Ground-state bootstrap of a double well coupled to two harmonic modes

On the whole of ℝ³, with ħ = 1, H = ½(p_x² + p_y² + p_z²) + V and
  V = 0.25(x² − 1)² + 0.25(y − x)² + 0.25z² + 0.5x²z².
Bound the ground energy E₀ on both sides.

Bounds, including derived ones, are rounded outwards (lower ones down, upper ones up). Widths, growth factors and percentages come from the printed numbers, and keep two significant digits.

Expanded, V = 0.25x⁴ + 0.5x²z² − 0.25x² − 0.5xy + 0.25y² + 0.25z² + 0.25. The ground state is invariant under z → −z and (x, y) → (−x, −y). The partial derivatives of V are
  V_x = x³ + xz² − 0.5x − 0.5y
  V_y = −0.5x + 0.5y
  V_z = x²z + 0.5z
Stationarity, ⟨[H, O]⟩ = 0, gives
  O = xp_x: ⟨p_x²⟩ = ⟨x⁴⟩ + ⟨x²z²⟩ − 0.5⟨x²⟩ − 0.5⟨xy⟩
  O = yp_y: ⟨p_y²⟩ = −0.5⟨xy⟩ + 0.5⟨y²⟩
  O = zp_z: ⟨p_z²⟩ = ⟨x²z²⟩ + 0.5⟨z²⟩
  O = xp_y − yp_x: −⟨x³y⟩ − ⟨xyz²⟩ − 0.5⟨x²⟩ + ⟨xy⟩ + 0.5⟨y²⟩ = 0
So E₀ = ⟨ε⟩, with ε = 0.75x⁴ + 1.5x²z² − 0.5x² − xy + 0.5y² + 0.5z² + 0.25.

Every state has ⟨O†O⟩ ≥ 0, and the ground state also has ⟨O†[H, O]⟩ ≥ 0, as O cannot lower its energy. For O = ∂_x + W, with a polynomial W, these are ⟨P⟩ ≥ 0 and ⟨N⟩ ≥ 0, where
  P = xV_x + W² − W_x, N = ½V_xx − 2WV_x + 0.5|∇W|², and likewise in the other variables.

From below:
  O = ∂_x + 0.68x − 0.38y: P₁ = x⁴ + x²z² − 0.0376x² − 1.0168xy + 0.1444y² − 0.68
  O = ∂_y − 0.38x + 0.58y: P₂ = 0.1444x² − 0.9408xy + 0.8364y² − 0.58
  O = ∂_z + 0.69z: P₃ = x²z² + 0.9761z² − 0.69
  ε − 0.5P₁ − 0.5P₂ − 0.5P₃ = 0.25x⁴ + 0.5x²z² − 0.5534x² − 0.0212xy + 0.0096y² + 0.01195z² + 1.225
This equals 0.89 + 0.01195z² + 0.5x²z² + Σ vᵀGv, where the positive pivots of G's Gaussian elimination show that it is a sum of squares:
  v = (x², 1), G = [0.25, −0.2837; −0.2837, 0.335], pivots ≈ 0.25, 0.013
  v = (y, x), G = [0.0096, −0.0106; −0.0106, 0.014], pivots ≈ 0.0096, 0.0023
Hence E₀ ≥ 0.89.

From above:
  O = ∂_x + 0.188x − 0.186y + 0.203x³ + 0.962xz²: P₄ = 0.041209x⁶ + 0.390572x⁴z² + 0.925444x²z⁴ + 1.076328x⁴ − 0.075516x³y + 1.361712x²z² − 0.357864xyz² − 1.073656x² − 0.569936xy + 0.034596y² − 0.962z² − 0.188
  O = ∂_x + 1.78x − 0.184y + 0.047x³ + 0.069xz²: N₅ = −0.094x⁶ − 0.232x⁴z² − 0.138x²z⁴ − 3.5030595x⁴ + 0.415x³y − 3.471749x²z² + 0.437xyz² + 0.0023805z⁴ + 3.53098x² + 1.596xy − 0.184y² + 0.62282z² + 1.351128
  O = ∂_y − 0.804x + 0.682y + 0.128x³ + 0.149xz²: P₆ = 0.016384x⁶ + 0.038144x⁴z² + 0.022201x²z⁴ − 0.205824x⁴ + 0.174592x³y − 0.239592x²z² + 0.203236xyz² + 0.646416x² − 1.596656xy + 0.965124y² − 0.682
  O = ∂_y − 0.175x + 0.683y − 0.002x³ − 0.003xz²: N₇ = −0.001982x⁴ + 0.002x³y − 0.002964x²z² + 0.003xyz² + 0.0000045z⁴ − 0.17395x² + 0.858xy − 0.683y² + 0.000525z² + 0.498557
  O = ∂_z + 0.39z + 0.773x²z: P₈ = 0.597529x⁴z² + 1.60294x²z² − 0.773x² + 0.6521z² − 0.39
  O = ∂_z + 0.929z + 0.185x²z + 0.04z³: N₉ = −0.37x⁴z² − 0.08x²z⁴ + 0.0171125x⁴ − 1.95235x²z² − 0.0328z⁴ + 0.671865x² − 0.81752z² + 0.6815205
  −ε − 0.076P₄ − 0.29N₅ − 0.003P₆ − 0.93N₇ − 0.63P₈ − 0.94N₉ = 0.024078964x⁶ + 0.008838826x⁴z² + 0.044819653x²z⁴ + 0.170461309x⁴ − 0.11699456x³y + 0.232149194x²z² − 0.102932044xyz² + 0.03013747z⁴ − 0.427115192x² − 0.212674896xy + 0.183025332y² − 0.25034825z² − 1.4840804
This equals −2.03 + Σ vᵀGv:
  v = (z², x², 1), G = [0.03013747, 0.060774597, −0.125174125; 0.060774597, 0.125261309, −0.256957596; −0.125174125, −0.256957596, 0.5459196], pivots ≈ 0.030, 0.0027, 0.018
  v = (xz², x³, y, x), G = [0.044819653, 0.004419413, −0.051466022, 0.0553; 0.004419413, 0.024078964, −0.05849728, 0.0226; −0.051466022, −0.05849728, 0.183025332, −0.106337448; 0.0553, 0.0226, −0.106337448, 0.0868], pivots ≈ 0.045, 0.024, 0.0032, 9.3×10⁻⁴
Hence E₀ ≤ 2.03.

Give weight 1 to x and z and weight 2 to y and each momentum. Both conditions, for all O up to a total weight, and stationarity, for products of two such O, form a semidefinite program in the moments. Its least and greatest ⟨H⟩ bound E₀, and its duals are checked exactly. The width between the bounds is relative to the zero-point energy, E₀ − min V ≈ 1.34.

constraints | free moments | lower | upper | width | seconds
⟨V⟩ with position moments only | 7 | 0 | none | — | 0.07
weight 2, without ⟨O†[H, O]⟩ ≥ 0 | 7 | 0.92 | none | — | 0.09
weight 2 (10 operators) | 7 | 0.92 | 1.86 | 0.70 | 0.1
weight 3 (22 operators) | 21 | 1.3321 | 1.398 | 0.049 | 0.2
weight 4 (49 operators) | 39 | 1.338641 | 1.33895 | 2.3×10⁻⁴ | 0.8
weight 5 (91 operators) | 84 | 1.33868507 | 1.3386867 | 1.2×10⁻⁶ | 5
weight 6 (168 operators) | 134 | 1.33868567 | 1.33868569 | 1.5×10⁻⁸ | 36

Trial states give E₀ ≤ 1.400 (Hartree product) and E₀ ≤ 1.33868569 (24 oscillator states a variable). The bootstrap's upper bound passes the first at weight 3.

With constraints left out at weight 4, each bound's distance from the opposite end of the best interval, [1.33868567, 1.33868569], grows by the factor in brackets:

restriction | lower | upper
no O above weight 2 mixes three variables | 1.338628 (×1.3) | 1.33905 (×1.4)
⟨O†O⟩ only without momenta | 1.16 (×4000) | 1.385 (×180)
⟨O†[H, O]⟩ ≥ 0 only to weight 3, stationarity kept | 1.3321 (×150) | 1.398 (×220)
⟨O†O⟩ only to weight 3 | 1.3376 (×24) | 1.351 (×47)
no O of weight 4 acts on x | 1.3349 (×85) | 1.368 (×110)

The same constraints bound other means. The further columns are uncertified.

mean of | certified at weight 4 | a loose optimum at weight 2, without ⟨O†[H, O]⟩ ≥ 0 | Hartree product state
x² | [0.5218, 0.5231] | 1.14 | 0.45
y² | [0.88050, 0.88136] | 1.34 | 0.71
z² | [0.51858, 0.51947] | 0.71 | 0.51
xy | [0.23489, 0.23588] | 0.75 | 0 within 10⁻⁴
y²z² | [0.44435, 0.44476] | not fixed | 0.36
x²z² | [0.23039, 0.23122] | 0 within 10⁻⁴ | 0.23
x⁴ | [0.7180, 0.7196] | 1.29 | 0.56
p_x² | [0.57068, 0.57095] | 0.35 | 0.56

O = 0.57x + y − 0.03x³ − 0.04xz² has zero mean, ⟨O[H, O]⟩ ≤ 0.629 and ⟨O²⟩ ≥ 1.2584, so E₁ − E₀ ≤ 0.500 (diagonalization gives 0.499). The variance of x is at least 0.521, so the dipole sum rule makes its polarizability at least 4 × 0.521² ≥ 1.085. A Gaussian with variances 0.43, 0.71 and 0.52 gives E₀ ≤ 1.4077, above the best upper bound by 5.2% of the zero-point energy.